Density-matrix bounds for the guanidinium ion (CH₆N₃⁺) as it twists about C–N1, (8e, 8o)

The model geometry is planar D3h, with these bond lengths in Å: each C–N 1.33; N1–H1, N1–H2, N2–H3, N2–H4, N3–H5, N3–H6 1.01. Angle: H1–N1–C 121°. From there the two halves turn rigidly about C–N1, until the dihedral H1–N1–C–N2 is θ = 0°, 20°, 40°, 55°, 70°, 80° and 90°. At each point H is the Coulomb Hamiltonian of 8 electrons in the 8 natural orbitals of a ¹A CASSCF/6-31G solution, with 12 inner orbitals (7 a, 5 b) kept full. This finite model is defined by its integrals in double precision, and its lower bounds say nothing about the continuum.

Orbitals at 0° (C2 labels; main atomic weights; outer means beyond the valence shells):
1 (a): σ(C–N, N–H); N1 2s 57%, C 2p 19%
2 (a): σ(C–N1); N1 2p 56%, H1/H2 1s 19%
3 (b): σ(N1–H1, N1–H2); N1 2p 64%, H1/H2 1s 34%
4 (b): mixed π; N1 2p 85%, C 2p 10%
5 (b): partly outer N1 p
6 (b): σ*(N1–H1, N1–H2); H1/H2 1s 58%, N1 2p 32%
7 (a): σ*(N1–H1, N1–H2); H1/H2 1s 55%, N1 2p 20%
8 (a): σ*(C–N1); C 2p 28%, N1 2s 24%, C 2s 21%

E(θ) is H's lowest singlet eigenvalue, in millihartree (mEh) from −204.447 hartree. The correlation energy will mean its depth below the restricted Hartree–Fock solution of H that is reached from Φ, the closed-shell determinant of these orbitals with most weight in that state. How do the lower bounds hold up along this path, and do MP2 or coupled cluster fall below them?

Energy bounds are rounded outwards (lower ones down, upper ones up), and MP2, CCSD and CCSD(T) energies towards E. The bounds' gaps, and the percentages that follow, come from the printed numbers.

⟨H⟩ is linear in the one- and two-electron density matrices (the moments), so its minimum under conditions that every state obeys is a lower bound, here certified in interval arithmetic. The minimizing moments are called the optimum. With annihilators a, occupations n = a†a and their total N, ⟨B†B⟩ ≥ 0 for any linear combination B of monomials aa (D), a†a† (Q) or a†a (G). For aaa (T1) or a†aa (T2), the three-electron terms cancel in ⟨B†B + BB†⟩ ≥ 0. The moments are spin-invariant, and obey the sum rules ⟨X(N − 8)⟩ = ⟨XS_z⟩ = 0 for X = 1 or a†a.

Full CI gives the trial state Ψ (¹A), which is numerically exact, so the gaps below are the lower bounds' own slack.
θ | natural occupations | weight of Φ | correlation energy | E ≤
0° | 1.98 1.98 1.98 1.97 0.03 0.02 0.02 0.02 | 0.96 | 109 | −110.061
20° | 1.98 1.98 1.98 1.97 0.03 0.02 0.02 0.02 | 0.96 | 109 | −106.823
40° | 1.98 1.98 1.98 1.97 0.02 0.02 0.02 0.02 | 0.96 | 107 | −97.801
55° | 1.99 1.98 1.98 1.98 0.02 0.02 0.02 0.02 | 0.96 | 105 | −88.862
70° | 1.99 1.98 1.98 1.98 0.02 0.02 0.02 0.02 | 0.96 | 102 | −80.608
80° | 1.99 1.98 1.98 1.98 0.02 0.02 0.02 0.02 | 0.96 | 101 | −76.950
90° | 1.99 1.98 1.98 1.98 0.02 0.02 0.02 0.02 | 0.96 | 101 | −75.638

Lower bounds, with each gap as a share of the correlation energy:
θ | DQ | DQG | DQG+T1 | DQG+T1+T2
0° | −773 (608%) | −123.43 (12%) | −113.90 (3.5%) | −110.421 (0.33%)
20° | −768 (607%) | −120.05 (12%) | −110.63 (3.5%) | −107.178 (0.33%)
40° | −752 (611%) | −110.60 (12%) | −101.51 (3.5%) | −98.138 (0.31%)
55° | −733 (613%) | −101.17 (12%) | −92.45 (3.4%) | −89.179 (0.30%)
70° | −713 (620%) | −92.42 (12%) | −84.08 (3.4%) | −80.904 (0.29%)
80° | −703 (620%) | −88.53 (11%) | −80.36 (3.4%) | −77.237 (0.28%)
90° | −699 (617%) | −87.13 (11%) | −79.03 (3.4%) | −75.922 (0.28%)
mean seconds | 0.1 | 0.2 | 0.5 | 4.5

Next is the DQG optimum, uncertified. An eigenvalue is the least value of a condition's mean square over B with coefficients of norm 1 (– if above −10⁻⁵).
θ | DQG gap | largest difference from Ψ's occupations | T1 eigenvalue | T2 eigenvalue | gap closed by T1
0° | 13.369 | 0.0055 | −0.0074 | −0.012 | 71%
20° | 13.227 | 0.0054 | −0.0073 | −0.012 | 71%
40° | 12.799 | 0.0050 | −0.0071 | −0.011 | 71%
55° | 12.308 | 0.0046 | −0.0070 | −0.011 | 71%
70° | 11.812 | 0.0043 | −0.0068 | −0.011 | 71%
80° | 11.58 | 0.0041 | −0.0067 | −0.011 | 71%
90° | 11.492 | 0.0041 | −0.0066 | −0.010 | 70%

At 0°, where the DQG gap is largest in mEh, Ψ has the leading weights |22220000⟩ 0.958, |22202000⟩ 0.0056, |21120110⟩ 0.0040 (digits are occupations of that point's natural orbitals, in order). The DQG optimum violates T1, for example on orbitals 1 [σ(C–N, N–H)], 3 [σ(N1–H1, N1–H2)] and 6 [σ*(N1–H1, N1–H2)]. Take B₁ = a₃↑a₁↓a₁↑ and B₂ = a₆↓a₆↑a₃↑ (braces are anticommutators).
rounded mean of | Ψ | DQG
{B₁†, B₁} = n₁↑n₁↓n₃↑ + (1−n₁↑)(1−n₁↓)(1−n₃↑) = 1 − n₁↑ − n₁↓ − n₃↑ + n₁↑n₁↓ + n₁↑n₃↑ + n₁↓n₃↑ | 0.9773 | 0.9828
{B₂†, B₂} = n₃↑n₆↑n₆↓ + (1−n₃↑)(1−n₆↑)(1−n₆↓) | 0.0017 | 0.0006
{B₁†, B₂} = [n₃↑ + (1−n₃↑)]a†₁↑a†₁↓a₆↓a₆↑ = a†₁↑a†₁↓a₆↓a₆↑ | −0.0154 | −0.0509
In the last column the cross term's size exceeds the Cauchy–Schwarz limit √(0.9828×0.0006) = 0.0243. For B = B₁ + 13B₂, ⟨B†B + BB†⟩ = 0.9828 + 169×0.0006 − 26×0.0509 = −0.2392, against 0.8642 in Ψ. Alone, this 2×2 block gives E ≥ −123.28, closing 1.1% of the gap.

That optimum also violates T2, for example on orbitals 1 [σ(C–N, N–H)], 2 [σ(C–N1)], 6 [σ*(N1–H1, N1–H2)] and 8 [σ*(C–N1)]. Take B₁ = a†₁↓a₈↑a₆↑, B₂ = a†₆↓a₈↑a₁↑ and B₃ = a†₆↓a₈↑a₂↑.
rounded mean of | Ψ | DQG
{B₁†, B₁} = (1−n₁↓)n₆↑n₈↑ + n₁↓(1−n₆↑)(1−n₈↑) = n₁↓ − n₁↓n₆↑ − n₁↓n₈↑ + n₆↑n₈↑ | 0.9769 | 0.9818
{B₂†, B₂} = n₁↑(1−n₆↓)n₈↑ + (1−n₁↑)n₆↓(1−n₈↑) | 0.0049 | 0.0042
{B₃†, B₃} = n₂↑(1−n₆↓)n₈↑ + (1−n₂↑)n₆↓(1−n₈↑) | 0.0064 | 0.0019
{B₁†, B₂} = −[n₈↑ + (1−n₈↑)]a†₆↑a†₆↓a₁↓a₁↑ = −a†₆↑a†₆↓a₁↓a₁↑ | 0.0154 | 0.0509
{B₁†, B₃} = [n₈↑ + (1−n₈↑)]a†₆↑a†₆↓a₂↑a₁↓ = a†₆↑a†₆↓a₂↑a₁↓ | 0.0050 | −0.0055
{B₂†, B₃} = [(1−n₆↓)n₈↑ − n₆↓(1−n₈↑)]a†₁↑a₂↑ = −(n₆↓ − n₈↑)a†₁↑a₂↑ | 0.0042 | 0.0033
For B = B₁ − 11B₂ + 11B₃, the last column gives ⟨B†B + BB†⟩ = 0.9818 + 121×0.0042 + 121×0.0019 − 22×0.0509 − 22×0.0055 − 242×0.0033 = −0.3195, against 1.0990 in Ψ. Alone, this 3×3 block gives E ≥ −123.30, closing 1.0% of the gap.

At 90°, Ψ has the leading weights |22220000⟩ 0.963, |22111010⟩ 0.0040, |21211100⟩ 0.0039. The DQG optimum violates T1, for example on orbitals 1 [σ(C–N1)], 4 [σ(N1–H1, N1–H2)] and 5 [σ*(N1–H1, N1–H2)]. Take B₁ = a₄↑a₁↓a₁↑ and B₂ = a₅↓a₅↑a₄↑.
rounded mean of | Ψ | DQG
{B₁†, B₁} = n₁↑n₁↓n₄↑ + (1−n₁↑)(1−n₁↓)(1−n₄↑) = 1 − n₁↑ − n₁↓ − n₄↑ + n₁↑n₁↓ + n₁↑n₄↑ + n₁↓n₄↑ | 0.9792 | 0.9836
{B₂†, B₂} = n₄↑n₅↑n₅↓ + (1−n₄↑)(1−n₅↑)(1−n₅↓) | 0.0015 | 0.0004
{B₁†, B₂} = [n₄↑ + (1−n₄↑)]a†₁↑a†₁↓a₅↓a₅↑ = a†₁↑a†₁↓a₅↓a₅↑ | −0.0137 | −0.0474
In the last column the cross term's size exceeds the Cauchy–Schwarz limit √(0.9836×0.0004) = 0.0198. For B = B₁ + 14B₂, ⟨B†B + BB†⟩ = 0.9836 + 196×0.0004 − 28×0.0474 = −0.2652, against 0.8896 in Ψ. Alone, this 2×2 block, the better of two tried, gives E ≥ −87.03, closing 0.9% of the gap.

MP2, CCSD (iterated from the CISD amplitudes) and CCSD(T) are floating-point values for the same H, on the restricted Hartree–Fock solution that Φ relaxes to.
θ | HOMO–LUMO gap (hartree) | MP2 | CCSD | CCSD(T)
0° | 1.10 | −100.1 | −109.44 | −109.62
20° | 1.11 | −96.9 | −106.21 | −106.40
40° | 1.15 | −88.0 | −97.22 | −97.40
55° | 1.16 | −79.2 | −88.30 | −88.49
70° | 1.16 | −71.0 | −80.08 | −80.26
80° | 1.16 | −67.3 | −76.43 | −76.62
90° | 1.16 | −66.0 | −75.12 | −75.31
All the values shown lie above the upper bounds, and so above E.

One point's lower bound and another's upper bound enclose E(90°) − E(0°), which the trial energies put at 34.423.
conditions | at least | at most | width over that
DQG | −87.13 − (−110.061) = 22.931 | −75.638 − (−123.43) = 47.792 | 72%
DQG+T1 | −79.03 − (−110.061) = 31.031 | −75.638 − (−113.90) = 38.262 | 21%
DQG+T1+T2 | −75.922 − (−110.061) = 34.139 | −75.638 − (−110.421) = 34.783 | 1.9%
DQG+T1+T2 proves that 0° is the lowest of these points in this orbital space, whereas DQG+T1 cannot rule out 20°.